Delsarte–Yudin bounds for 90 quaternionic lines on ℍP³ with the Coulomb repulsion 1/r

N = 90 lines in quaternionic 4-space act as classical particles. Unit vectors x and y have the distance r = √(1 − |⟨x,y⟩|²). The energy E sums 1/r over all 4005 pairs, and E₀ is its minimum.

Bounds are rounded outwards (lower ones down, upper ones up). Gaps come from the printed bounds.

With t = |⟨x,y⟩|², a pair has f(t) = 1/(1 − t)^(1/2). The zonal polynomials of ℍP³ are P₁ = (4t − 1)/3, P₂ = (15t² − 9t + 1)/7, P₃ = (55t³ − 55t² + 15t − 1)/14, P₄ = (1001t⁴ − 1430t³ + 660t² − 110t + 5)/126, … By the addition theorem, each structure factor S_k = 1 + (1/45) Σ_pairs P_k(t) is a sum of squares. For h = Σ c_k P_k,
E = 4050 c₀ − 45 h(1) + Σ_pairs (f − h) + 45 Σ_(k≥1) c_k S_k,
so E₀ ≥ 4050 c₀ − 45 h(1) if h ≤ f and c₁, c₂, … ≥ 0.

Where should h touch f? The uniform moments are ⟨t^j⟩ = 1/4, 1/12, 1/30, 1/66, … If S₁ to S_m vanished, a particle's 89 partners would have Σ t^j = 90⟨t^j⟩ − 1 = 43/2, 13/2, 2, 4/11, … up to j = m. Rule m, the Gauss or Radau quadrature for these sums, puts w partners at each root t of a polynomial. As f's derivatives are nonnegative, its Hermite interpolant there is an h ≤ f. Each has c_k ≥ 0, and proves E₀ ≥ 45 Σ w f. The last column is the rule's own 1 + Σ w P_(m+1)(t), which no real configuration can make negative. All entries are calculated from the unrounded t and w.
m | polynomial | t (w) | f(t) | lower bound | S_(m+1)
1 | 178t − 43 | 0.242 (89) | 1.148 | 4598.8 | −2.8
2 | t(43t − 13) | 0 (17.88), 0.302 (71.12) | 1.000, 1.197 | 4636.13 | −0.14
3 | 155t² − 51t + 1 | 0.021 (20.62), 0.308 (68.38) | 1.011, 1.202 | 4637.07 | 2.0
At m = 4, the rule has a root outside (0, 1). Rule 3 has S₅ = 0.60, S₆ = 1.0, S₇ = 1.0, S₈ = 1.0, S₉ = 0.97, and nothing negative up to k = 16, so by duality those degrees add nothing.

For an explicit h of degree 3, round the nodes to 0.02, 0.02, 0.31, 0.31 (doubled where h is tangent). Calculated unrounded and shown to 5 decimals, f's divided differences are
order 0: 1.01015, 1.01015, 1.20386, 1.20386
order 1: 0.51538, 0.66795, 0.87236
order 2: 0.5261, 0.70486
order 3: 0.61643
h = 1.01015 + 0.51538(t − 0.02) + 0.5261(t − 0.02)² + 0.61643(t − 0.02)²(t − 0.31)
= 0.99998 + 0.50223t + 0.31034t² + 0.61643t³
= 1.17195 + 0.66763 P₁ + 0.4325 P₂ + 0.15691 P₃.
Here f − h = (t − 0.02)²(t − 0.31)² f⁽⁴⁾(ξ)/24 ≥ 0, h(1) = 2.42899 and E₀ ≥ 4637.0.

The best of 317 numerical descents has, numerically, 90 inequivalent sites, with t from 5×10⁻⁵ to 0.426. Its verified energy gives 4637.07 ≤ E₀ ≤ 4639.11. Random positions average 4705.17, so the correlation energy (the amount that the upper bound saves) is 66.06. Relative to the correlation energy, the gap is 61% at degree 1, 4.5% at 2 and 3.1% at 3.

Of the remaining gap of 2.04, Σ (f − h) supplies 22.8% (all shares are uncertified, and from unrounded values). Here the trial's pairs are assigned to the relaxed optimum's nearest shell in t:
r | partners, relaxed | partners, trial | share of gap
0.832 | 68.4 | 67.64 | 19.8%
0.989 | 20.6 | 21.36 | 3.0%
The S_k supply 77.2%. Forbidding P_k at degree 3 adds the last column to the relative gap. A 0 means zero within the solvers' tolerance.
k | c_k | relaxed S_k | trial S_k | share of gap | loss
1 | 0.667 | 0 | 1.4×10⁻⁵ | under 0.1% | 714%
2 | 0.432 | 0 | 0.0056 | 5.4% | 58%
3 | 0.156 | 0 | 0.21 | 71.8% | 1.4%

No slack term can exceed the gap, so a ground state has every r ≥ 0.22 (by interval bounds on the last f − h; the trial's least is 0.758) and S₁ ≤ 2.04/(45c₁) ≤ 0.068.